Ising model on the stuffed honeycomb lattice, with J₁, J₁′, J₂′, Y and h

The infinite stuffed honeycomb lattice consists of the integer points (x, y), of type A where x − y is divisible by 3 and B elsewhere, with metric R² = x² + xy + y². Each site has a spin σ = ±1, and H = Σ J σᵢσⱼ + Σ Y σᵢσⱼσₖσₗ − Σ h σᵢ, counting each pair once, with couplings labelled by symmetry class. Y acts on every image of the rhombus (0,0), (1,0), (−1,1), (0,1) (2 per site).

class | R² | example | pairs per site
1 | 1 | (0,0) to (1,0), A–B | 2
1′ | 1 | (1,0) to (0,1), B–B | 1
2′ | 3 | (0,0) to (1,1), A–A | 1

Bound the ground-state energy per site, E₀, for (J₁, J₁′, J₂′, Y, h) = (8, 7, 7, 4, 31), (−6, 5, 4, 1, 7) and (3, 2, −1, −1, 3).

With spatial averages M = ⟨σ⟩, C = ⟨σᵢσⱼ⟩ and U = ⟨σᵢσⱼσₖσₗ⟩, the energy per site is E = 2J₁C₁ + J₁′C₁′ + J₂′C₂′ + 2YU − (1/3)hM_A − (2/3)hM_B. An inequality that holds in every state of a small cluster can be averaged over all the cluster's symmetry images. That makes it a linear constraint on these moments in any configuration, periodic or not. Below, a, b, c, … are the values on a cluster's sites, in order, and brackets give the classes of their pairs. Each step adds a constraint that the last optimum violates, and minimizes E again. The steps were picked from a wider search, with the final certificate known.

For (8, 7, 7, 4, 31), E = −(31/3)M_A − (62/3)M_B + 16C₁ + 7C₁′ + 7C₂′ + 8U. Term by term, E ≥ −69 at the moments (M_A, M_B, C₁, C₁′, C₂′, U) = (1, 1, −1, −1, −1, −1).
On the pair a (0,0), b (1,0) [types AB; in class 1], L₁ = ⟨(1−a)(1−b)⟩ = 1 − M_A − M_B + C₁ ≥ 0. It was −2 at the last optimum; now linear programming gives E ≥ −145/3 at (−1, 1, −1, −1, −1, −1).
On (1,0), (0,1) [types BB; in class 1′], L₂ = ⟨(1−a)(1−b)⟩ = 1 − 2M_B + C₁′ ≥ 0. It was −2; now E ≥ −38 at (0, 0, −1, −1, −1, −1).
On the triangle a (0,0), b (1,0), c (1,1) [types ABA; ab, bc in class 1; ac in 2′], ⟨(a+b+c)²⟩ = 3 + 4C₁ + 2C₂′ ≥ 1, as the sum is odd, so L₃ = 1 + 2C₁ + C₂′ ≥ 0. It was −2; now E ≥ −97/3 at (1, 0, 0, −1, −1, −1).
On (2,−1), (0,0), (1,1) [types AAA; all pairs in class 2′], (a+b+c)² ≥ 1 gives L₄ = 1 + 3C₂′ ≥ 0. It was −2; now E ≥ −266/9 at (2/3, 0, −1/3, −1, −1/3, −1).
On (0,0), (1,0), (0,1) [types ABB; ab, ac in 1; bc in 1′], (a+b+c)² ≥ 1 gives L₅ = 1 + 2C₁ + C₁′ ≥ 0. It was −2/3; now E ≥ −85/3 at (1/3, 1/3, −1/3, −1/3, −1/3, −1).
On the rhombus a (0,0), b (1,0), c (0,1), d (1,1) [types ABBA; ab, ac, bd, cd in 1; bc in 1′; ad in 2′], ⟨(a+b+c+d−1)²⟩ = 5 − 4M_A − 4M_B + 8C₁ + 2C₁′ + 2C₂′ ≥ 1, so L₆ = 2 − 2M_A − 2M_B + 4C₁ + C₁′ + C₂′ ≥ 0. It was −4/3; now E ≥ −233/9 at (−1/3, 1, −1/3, 1, −1/3, −1).
On the rhombus a (0,0), b (1,0), c (−1,1), d (0,1) [types ABBB], add these lines, whose means follow the arrows:
  −(ab + ac) → −2C₁
  −(bd + cd) → −2C₁′
  2abcd → 2U
Over 2⁴ states the least sum is −2, so L₇ = 1 − C₁ − C₁′ + U ≥ 0. It was −2/3; now E ≥ −221/9 at (1, 1/3, 1/3, −1/3, −1/3, −1).
On the centred triangle a (2,−1), b (0,0), c (1,0), d (1,1) [types AABA; ac, bc, cd in 1; ab, ad, bd in 2′], ⟨(a+b+c+d−1)²⟩ = 5 − 6M_A − 2M_B + 6C₁ + 6C₂′ ≥ 1, so L₈ = 2 − 3M_A − M_B + 3C₁ + 3C₂′ ≥ 0. It was −4/3; now E ≥ −1073/45 at (−1/15, 3/5, −1/5, 1/5, −1/3, −1).
On the sites of L₇, add:
  2a → 2M_A
  −2(b + c + d) → −6M_B
  −(ab + ac) − 2ad → −4C₁
  bd + cd → 2C₁′
  2abcd → 2U
Over 2⁴ states the least sum is −4, so L₉ = 2 + M_A − 3M_B − 2C₁ + C₁′ + U ≥ 0. It was −4/15; now E ≥ −47/2 at (1/2, 1/2, 0, 0, 0, −1).
The certificate is E + 47/2 = (27/8)L₂ + (37/8)L₆ + (55/24)L₇ + (19/24)L₈ + (31/24)L₉ + (53/12)(1 + U), in which no term is negative. From above, a search of periodic cells suggests σ = −1 only at (0,0), (2,0), (0,2), with periods (2,2), (−2,4) (12-site 2×2 cell). Per cell 12 of 24, 6 of 12 and 6 of 12 pairs are antiparallel, which matches the optimum, so E₀ = −47/2.
Relative to the ordering energy (a uniformly random configuration’s energy minus this one’s), 47/2, the gap went 194%, 106%, 62%, 38%, 26%, 21%, 10%, 4.5%, 1.5%, 0, and dropping one constraint reopens it to 12% (L₆), 1.6% (L₇), 4.5% (L₈) or 1.5% (L₉). Dropping just L₂ costs nothing. The simpler choice of σ = −1 only at (0,0), (2,2), with periods (3,0), (0,3) (9-site √3×√3 cell) has moments (−1/3, 1, −1/3, 1, −1/3, −1/3), so the certificate's nonzero term is 1 + U = 2/3, and it lies (53/12)·(2/3) = 53/18 above the lower bound.

For (−6, 5, 4, 1, 7), E = −(7/3)M_A − (14/3)M_B − 12C₁ + 5C₁′ + 4C₂′ + 2U. With L₁ to L₉, E ≥ −190/9 at (1, −1/3, 1, −1, −1/3, −1).
On (0,0), (1,1) [types AA; in class 2′], L₁₀ = ⟨(1−a)(1−b)⟩ = 1 − 2M_A + C₂′ ≥ 0. It was −4/3; now E ≥ −500/27 at (1/3, −5/9, 1, −1, −1/3, −1).
On the sites of L₃, (a−b+c)² ≥ 1 gives L₁₁ = 1 − 2C₁ + C₂′ ≥ 0. It was −4/3; now E ≥ −142/9 at (1, −1/3, 1, −1, 1, −1).
On the sites of L₅, (b+c−a)² ≥ 1 gives L₁₂ = 1 − 2C₁ + C₁′ ≥ 0. It was −2; now E ≥ −278/27 at (1/3, 1/9, 1/3, −1/3, −1/3, −1).
On the sites of L₈, ⟨(a+b−c+d−1)²⟩ = 5 − 6M_A + 2M_B − 6C₁ + 6C₂′ ≥ 1, so L₁₃ = 2 − 3M_A + M_B − 3C₁ + 3C₂′ ≥ 0. It was −8/9; now E ≥ −316/33 at (3/11, 1/11, 1/11, −9/11, −1/3, −1).
On the sites of L₇, add:
  ab + ac → 2C₁
  bd + cd → 2C₁′
  2abcd → 2U
Over 2⁴ states the least sum is −2, so L₁₄ = 1 + C₁ + C₁′ + U ≥ 0. It was −8/11; now E ≥ −28/3 at (1/2, 1/4, 1/4, −1/2, 0, −3/4).
On a (1,−1), b (0,0), c (1,0), d (2,0), e (0,1) [types BABBB], add:
  −(a + c + d + e) → −4M_B
  −3bc → −3C₁
  ac + cd + ce → 3C₁′
  ad + de − 2ae → 0, in a further class 2, with R² = 3
  3abce → 3U
Over 2⁵ states the least sum is −5, so L₁₅ = 5 − 4M_B − 3C₁ + 3C₁′ + 3U ≥ 0. It was −1/2, but (1/5, 1/5, 1/5, −3/5, −1/3, −3/5) still reaches −28/3.
On a (2,−1), b (0,0), c (1,0), d (2,0), e (3,0), f (1,1) [types AABBAA], add:
  −(a + b + e + f) → −4M_A
  −(ac + ad + bc + cf + de + df) → −6C₁
  cd → C₁′
  ab + ae + af + bf + ef → 5C₂′
Over 2⁶ states the least sum is −4, so L₁₆ = 4 − 4M_A − 6C₁ + C₁′ + 5C₂′ ≥ 0. It was −4/15; now E ≥ −248/27 at (5/9, 1/3, 1/3, −1/3, 1/9, −5/9).
The certificate is E + 248/27 = (2/27)L₂ + (10/9)L₉ + (11/54)L₁₀ + (13/6)L₁₂ + (8/27)L₁₅ + (41/54)L₁₆. Take σ = −1 only at (1,−1), (−1,0), (0,0), (3,0), (4,0), (0,1), (2,1), (0,5), with periods (3,3), (−3,6) (27-site 3×3 cell). Per cell 18 of 54, 18 of 27 and 12 of 27 pairs are antiparallel, which matches the optimum, so E₀ = −248/27.
Relative to the ordering energy, 248/27, the gap went 130%, 102%, 72%, 12%, 4.3%, 1.6%, 1.6%, 0, and dropping one constraint reopens it to 0.40% (L₂), 8.0% (L₉), 45% (L₁₂), 1.6% (L₁₅) or 1.6% (L₁₆). Dropping just L₁₀ costs nothing. As U = −5/9 − (19/36)L₂ − (1/6)L₉ − (5/36)L₁₀ − (1/2)L₁₂ + (7/18)L₁₅ + (1/36)L₁₆, any configuration within ε of E₀ has −5/9 − (57/8)ε ≤ U ≤ −5/9 + (21/16)ε.

For (3, 2, −1, −1, 3), E = −M_A − 2M_B + 6C₁ + 2C₁′ − C₂′ − 2U. With L₁ to L₁₆, E ≥ −8 at (−1, 1, −1, 1, 1, 1).
On the sites of L₇, add:
  ab + ac → 2C₁
  −(bd + cd) → −2C₁′
  −2abcd → −2U
Over 2⁴ states the least sum is −2, so L₁₇ = 1 + C₁ − C₁′ − U ≥ 0. It was −2; now E ≥ −20/3 at (1/3, 1/3, −1/3, −1/3, 1, 1).
On the sites of L₇, add:
  −2a → −2M_A
  −2(b + c + d) → −6M_B
  2ad + ab + ac → 4C₁
  bd + cd → 2C₁′
  −2abcd → −2U
Over 2⁴ states the least sum is −4, so L₁₈ = 2 − M_A − 3M_B + 2C₁ + C₁′ − U ≥ 0. It was −4/3; now E ≥ −6 at (1, −1/3, −1/3, −1/3, 1, 1).
On the sites of L₁₅, add:
  −2b → −2M_A
  2d → 2M_B
  6bc + ab + be → 8C₁
  2cd + ac + ce → 4C₁′
  2(ad + de) − 4ae → 0, in class 2
  −6abce → −6U
Over 2⁵ states the least sum is −10, so L₁₉ = 5 − M_A + M_B + 4C₁ + 2C₁′ − 3U ≥ 0. It was −4/3; now E ≥ −40/7 at (5/7, −1/7, −3/7, −1/7, 1, 5/7).
On a (1,−1), b (0,0), c (1,0), d (2,0), e (0,1), f (1,1) [types BABBBA], add:
  −2(b + f) → −4M_A
  −2(a + c + d + e) → −8M_B
  2(ab + bc + cf + df) + be + ef → 10C₁
  −2bf → −2C₂′
  2ad − (ae + de) → 0, in class 2
  −3(abce + cdef) → −6U
Over 2⁶ states the least sum is −10, so L₂₀ = 5 − 2M_A − 4M_B + 5C₁ − C₂′ − 3U ≥ 0. It was −8/7; now E ≥ −27/5 at (0, 0, −1/5, −3/5, 1, 1).
On the sites of L₂₀, add:
  bc + cf → 2C₁
  −2bf → −2C₂′
  2ad − (ae + de) → 0, in class 2
  −3(abce + cdef) → −6U
Over 2⁶ states the least sum is −6, so L₂₁ = 3 + C₁ − C₂′ − 3U ≥ 0. It was −6/5; now E ≥ −26/5 at (1, −1/5, −1/5, −3/5, 1, 3/5).
On a cluster of 13 sites, optimized weights (not listed), checked on all 2¹³ states, give L₂₂ = 49 − 8M_A − 20M_B + 10C₁ + 21C₁′ − 12C₂′ − 36U ≥ 0. It was −16/5; now E ≥ −31/6 at (1, −1/4, −1/4, −1/2, 1, 7/12).
The certificate is E + 31/6 = (1/24)L₁ + (57/32)L₅ + (7/16)L₂₀ + (5/48)L₂₁ + (1/96)L₂₂ + (1/3)(1 − C₂′). Take σ = −1 only where 2x − 5y ≡ 1, 2, 4, 5, 8, 13, 14, 16, 17, 22 mod 24 (24-site cell). Per cell 30 of 48, 18 of 24 and 0 of 24 pairs are antiparallel, which matches the optimum, so E₀ = −31/6.
Relative to the ordering energy, 31/6, the gap went 55%, 29%, 16%, 11%, 4.5%, 0.65%, 0, and dropping one constraint reopens it to 42% (L₅), 6.5% (L₂₀), 1.4% (L₂₁) or 0.65% (L₂₂). Dropping just L₁ costs nothing. As C₁ = −1/4 − (1/16)L₁ + (21/64)L₅ + (3/32)L₂₀ + (3/32)L₂₁ − (1/64)L₂₂, any configuration within ε of E₀ has −1/4 − (3/2)ε ≤ C₁ ≤ −1/4 + (9/10)ε.

The searches whose results were kept took 3 s.